Levels of the one-dimensional well (1 − x²)/(1 + x²)³, from integrals of the potential

On the whole line, H = −d²/dx² − g v(x), with v = (1 − x²)/(1 + x²)³. Write its levels as −κ², with κ₁ > κ₂ > …. Bound κ₁ for g = 1.5, 5, 12, 25, 40 and 120, using only integrals of v and its derivatives. Relative errors are in brackets.

Bounds are rounded outwards (lower ones down, upper ones up). Percentages come from the printed numbers.

The Faddeev–Zakharov trace identities say that Σκ = I₁ + m₀, Σκ³ = I₃ − 3m₂, Σκ⁵ = I₅ + 5m₄ and Σκ⁷ = I₇ − 7m₆. The I are the Korteweg–de Vries integrals below, and mₙ = −∫₀^∞ kⁿ ln|t(k)| dk/π, where t is the transmission amplitude. Since |t| ≤ 1, the mₙ are moments of a positive measure, and dropping them gives bounds that alternate in direction.

Here v′ = 4x(x² − 2)/(1 + x²)⁴ and v″ = −4(2 − 17x² + 5x⁴)/(1 + x²)⁵. Over the whole line, and enclosed in interval arithmetic,
∫v = π/4 ≈ 0.7853982
∫v² = 13π/64 ≈ 0.6381360
∫v³ = 675π/4096 ≈ 0.5177185
∫v⁴ = 4667π/32768 ≈ 0.4474430
∫v′² = 101π/128 ≈ 2.478913
∫vv′² = 3465π/8192 ≈ 1.3288109
∫v″² = 279π/32 ≈ 27.39076

I₁ = (1/4)∫gv ≈ 0.1963495g
I₃ = (3/16)∫g²v² ≈ 0.1196505g²
I₅ = (5/32)∫(g³v³ − g²v′²/2) ≈ 0.08089352g³ − 0.1936651g²
I₇ = (35/256)∫(g⁴v⁴ − 2g³vv′² + g²v″²/5) ≈ 0.06117385g⁴ − 0.3633467g³ + 0.7489661g²

For g ≤ 12 there is exactly one level: I₁ > 0 requires one, a wall at x = 0 removes at most one, and a validated node count finds none on either side of it. So κ₁ lies above I₁ and I₅^(1/5) (if I₅ > 0), and below I₃^(1/3) and I₇^(1/7). Cauchy–Schwarz does better: m₂² ≤ m₀m₄ raises the lower bound, and m₄² ≤ m₂m₆ lowers the upper one. Errors are measured from the middle of the node count's interval.
- g = 1.5: the four integrals are about 0.294524, 0.269214, −0.162731 and 0.768571. So κ₁ is above 0.294 (45%), and below 0.646 (20%) and 0.964 (79%). Cauchy–Schwarz leaves 0.417 (22%) to 0.592 (10%), and node counting gives 0.5373 < κ₁ < 0.5374.
- g = 5: the four integrals are about 0.981748, 2.99126, 5.27006 and 11.5395. So κ₁ is above 0.98 (30%) and 1.394 (0.97%), and below 1.441 (2.4%) and 1.419 (0.81%). Cauchy–Schwarz leaves 1.3988 (0.63%) to 1.4105 (0.20%), and node counting gives 1.40761 < κ₁ < 1.40762.
- g = 12: the four integrals are about 2.35619, 17.2297, 111.896 and 748.489. So κ₁ is above 2.35 (8.6%) and 2.5689 (0.13%), and below 2.583 (0.42%) and 2.5740 (0.069%). Cauchy–Schwarz leaves 2.5697 (0.098%) to 2.57265 (0.017%), and node counting gives 2.572218 < κ₁ < 2.572219.

With any number of levels, κ₁³ ≤ I₃, κ₁⁷ ≤ I₇ and κ₁² ≥ I₅/I₃. If κ₁³ has to exceed I₃/2, then κ₁⁵ + (I₃ − κ₁³)^(5/3) ≥ I₅ is stronger.
- g = 25: the four integrals are about 4.90874, 74.7816, 1142.92 and 18686.8. So κ₁ is below 4.22 (3.6%) and 4.0759 (0.062%), and above 3.90 (4.3%) and 4.0683 (0.12%). As I₁ exceeds the best upper bound, there are at least two levels. Node counting gives 4.07336 < κ₁ < 4.07337, and numerically κ ≈ 4.073 and 1.863, whose cubes make up 99% of I₃.
- g = 40: the four integrals are about 7.85398, 191.441, 4867.32 and 134549. So κ₁ is below 5.77 (7.2%) and 5.404 (0.41%), and above 5.04 (6.4%) and 5.369 (0.24%). As I₁ exceeds the best upper bound, there are at least two levels. Node counting gives 5.3818 < κ₁ < 5.3819, and numerically κ ≈ 5.382 and 3.240, whose cubes make up 99% of I₃.
- g = 120: the four integrals are about 23.5619, 1722.97, 136995 and 1.20679×10⁷. So κ₁ is below 11.99 (20%) and 10.28 (2.9%), and above 8.91 (11%). As I₁ exceeds twice the best upper bound, there are at least three levels. Node counting gives 9.986 < κ₁ < 9.987, and numerically κ ≈ 9.987, 7.919, 5.731 and 3.262, whose cubes make up 99.6% of I₃.